Sturmian bounds for LiHeH₄⁸⁺ as a piece of the triangular lattice

Nuclei 1–6, of charges 3, 2, 1, 1, 1, 1, are fixed in the xy plane at (0,0), (2,0), (3,1), (5,1), (6,0) and (7,1), with x in units of 0.25 and y in units of 0.25√3. An electron in ℝ³, at distances r₁, …, r₆ from them, has H = −½Δ − 3/r₁ − 2/r₂ − 1/r₃ − 1/r₄ − 1/r₅ − 1/r₆ in atomic units. We enclose its ground energy E.

Bounds are rounded outwards (lower ones down, upper ones up), and the ratios Mv/v up for E's lower bound and down for its upper one. Gaps and percentages of −E come from the printed bounds.

The point group is Cs, and no two sites are equivalent. The table gives the distances Rᵢⱼ, the potential of the other charges Zⱼ, and ⟨H⟩ (rounded up) in each nucleus's own 1s orbital. Distances, overlaps and matrices are shown rounded, but used unrounded.
site | to 1 | to 2 | to 3 | to 4 | to 5 | to 6 | Σ Zⱼ/Rᵢⱼ | 1s energy
1 | 0 | 0.5 | 0.866 | 1.32 | 1.5 | 1.80 | 7.13 | −11.1
2 | 0.5 | 0 | 0.5 | 0.866 | 1 | 1.32 | 10.9 | −10.5
3 | 0.866 | 0.5 | 0 | 0.5 | 0.866 | 1 | 11.6 | −7.01
4 | 1.32 | 0.866 | 0.5 | 0 | 0.5 | 0.5 | 10.6 | −6.63
5 | 1.5 | 1 | 0.866 | 0.5 | 0 | 0.5 | 9.15 | −6.27
6 | 1.80 | 1.32 | 1 | 0.5 | 0.5 | 0 | 8.18 | −5.82
Site 1 gives E ≤ −11.1, and merging all 9 units of charge gives E ≥ −40.5.

In the inner product of −½Δ + k²/2, k/rᵢ = Σₙ Pᵢₙ/n, where Pᵢₙ projects on the n² Sturmians of shell n about site i (hydrogen orbitals, all with exponent k). So H ≥ −k²/2 exactly when K = Σ ZᵢPᵢₙ/n is at most k (Birman–Schwinger). Past shell N, replacing 1/n by 1/(N+1) raises K and gives a lower bound on E, while replacing it by 0 gives an upper bound. As Σₙ Pᵢₙ = 1, either leaves a finite matrix.

For N = 1, K ≤ 4.5 + ½Σ ZᵢPᵢ₁, and that sum's nonzero eigenvalues are those of Mᵢⱼ = S(Rᵢⱼ)Zⱼ, with the overlap S(R) = (1+kR)e^(−kR). For a positive v, the top one lies between the least and greatest (Mv)ᵢ/vᵢ (Collatz–Wielandt). At k = 6.2, S(0.5) = 0.185, S(0.866) = 0.030, S(1) = 0.015, S(1.32) = 0.0025, S(1.5) = 0.00094 and the rest are under 0.0005. Here are M and a v:
M | 1 | 2 | 3 | 4 | 5 | 6 | v | Mv/v
1 | 3 | 0.369 | 0.030 | 0.003 | 0.001 | <0.001 | 2 | 3.202
2 | 0.554 | 2 | 0.185 | 0.030 | 0.015 | 0.003 | 1 | 3.340
3 | 0.089 | 0.369 | 1 | 0.185 | 0.030 | 0.015 | 1 | 1.777
4 | 0.008 | 0.059 | 0.185 | 1 | 0.185 | 0.185 | 1 | 1.629
5 | 0.003 | 0.029 | 0.030 | 0.185 | 1 | 0.185 | 1 | 1.434
6 | 0.001 | 0.005 | 0.015 | 0.185 | 0.185 | 1 | 1 | 1.391
So K ≤ 4.5 + 3.340/2 ≤ 6.2, and E ≥ −19.22.
For the upper bound, K ≥ Σ ZᵢPᵢ₁. At k = 3.8, S(0.5) = 0.434, S(0.866) = 0.160, S(1) = 0.107, S(1.32) = 0.040, S(1.5) = 0.022 and S(1.80) = 0.0083. Here are M and a v:
M | 1 | 2 | 3 | 4 | 5 | 6 | v | Mv/v
1 | 3 | 0.867 | 0.160 | 0.040 | 0.022 | 0.008 | 13 | 3.820
2 | 1.301 | 2 | 0.434 | 0.160 | 0.107 | 0.040 | 11 | 3.841
3 | 0.479 | 0.867 | 1 | 0.434 | 0.160 | 0.107 | 6 | 3.916
4 | 0.119 | 0.319 | 0.434 | 1 | 0.434 | 0.434 | 3 | 3.986
5 | 0.067 | 0.215 | 0.160 | 0.434 | 1 | 0.434 | 2 | 3.964
6 | 0.025 | 0.079 | 0.107 | 0.434 | 0.434 | 1 | 1 | 5.006
So K reaches 3.820 ≥ 3.8, and E ≤ −7.22.

More shells, with k tuned, give these bounds in interval arithmetic. Only functions invariant under Cs are needed, as the ground state is positive.
N | functions | tail 9/(N+1) | lower | upper | gap/(−E) | time
1 | 6 | 9/2 | −18.6 | −7.3 | 91% | 30 ms
2 | 24 | 3 | −14.5 | −9.6 | 39% | 20 ms
3 | 60 | 9/4 | −13.2 | −10.9 | 19% | 20 ms
4 | 120 | 9/5 | −12.8 | −11.6 | 9.7% | 40 ms
6 | 336 | 9/7 | −12.55 | −12.23 | 2.6% | 0.1 s
8 | 720 | 1 | −12.49 | −12.35 | 1.1% | 0.4 s
11 | 1716 | 3/4 | −12.462 | −12.410 | 0.42% | 3.0 s
From N = 6 to 11 the gap falls like N^−3.0. The upper bound passes site 1's −11.1 by N = 4. An uncertified Ritz calculation in 312 Gaussians gives −12.443.

A cut only misprices the weight beyond it. Here, uncertified, are the N = 11 trial state's weights ⟨Pᵢₙ⟩ in percent, the Gaussians' ⟨1/rᵢ⟩ = −∂E/∂Zᵢ, and the same derivative of the N = 2 lower bound.
site | n=1 | 2 | 3 | 4 | 5 | 6 | 7 | n>7 | ⟨1/rᵢ⟩ | at N=2
1 | 55.7 | 29.5 | 11.1 | 2.3 | 0.6 | 0.3 | 0.1 | 0.4 | 2.68 | 4.01
2 | 56.5 | 32.2 | 7.0 | 1.6 | 0.9 | 0.5 | 0.3 | 1.0 | 2.67 | 2.85
3 | 16.4 | 35.9 | 29.5 | 9.3 | 3.4 | 1.7 | 0.9 | 2.9 | 1.68 | 1.79
4 | 3.2 | 12.4 | 26.3 | 27.4 | 13.9 | 5.9 | 3.4 | 7.5 | 1.05 | 1.53
5 | 1.1 | 6.4 | 19.0 | 28.5 | 20.5 | 9.0 | 5.0 | 10.5 | 0.880 | 1.51
6 | 0.3 | 2.1 | 8.3 | 19.1 | 25.2 | 17.8 | 8.8 | 18.4 | 0.699 | 1.50
So ⟨−½Δ⟩ ≈ −12.44 + 3×2.68 + 2×2.67 + 1.68 + 1.05 + 0.880 + 0.699 ≈ 5.2. Cutting only some sites from 8 shells to 2 drops the lower bound from −12.49 to −13.02 for {6} (4.3% of −E), −12.89 for {5} (3.2%), −12.80 for {4} (2.5%), −12.60 for {3} (0.89%), −12.56 for {2} (0.56%) and −12.55 for {1} (0.48%).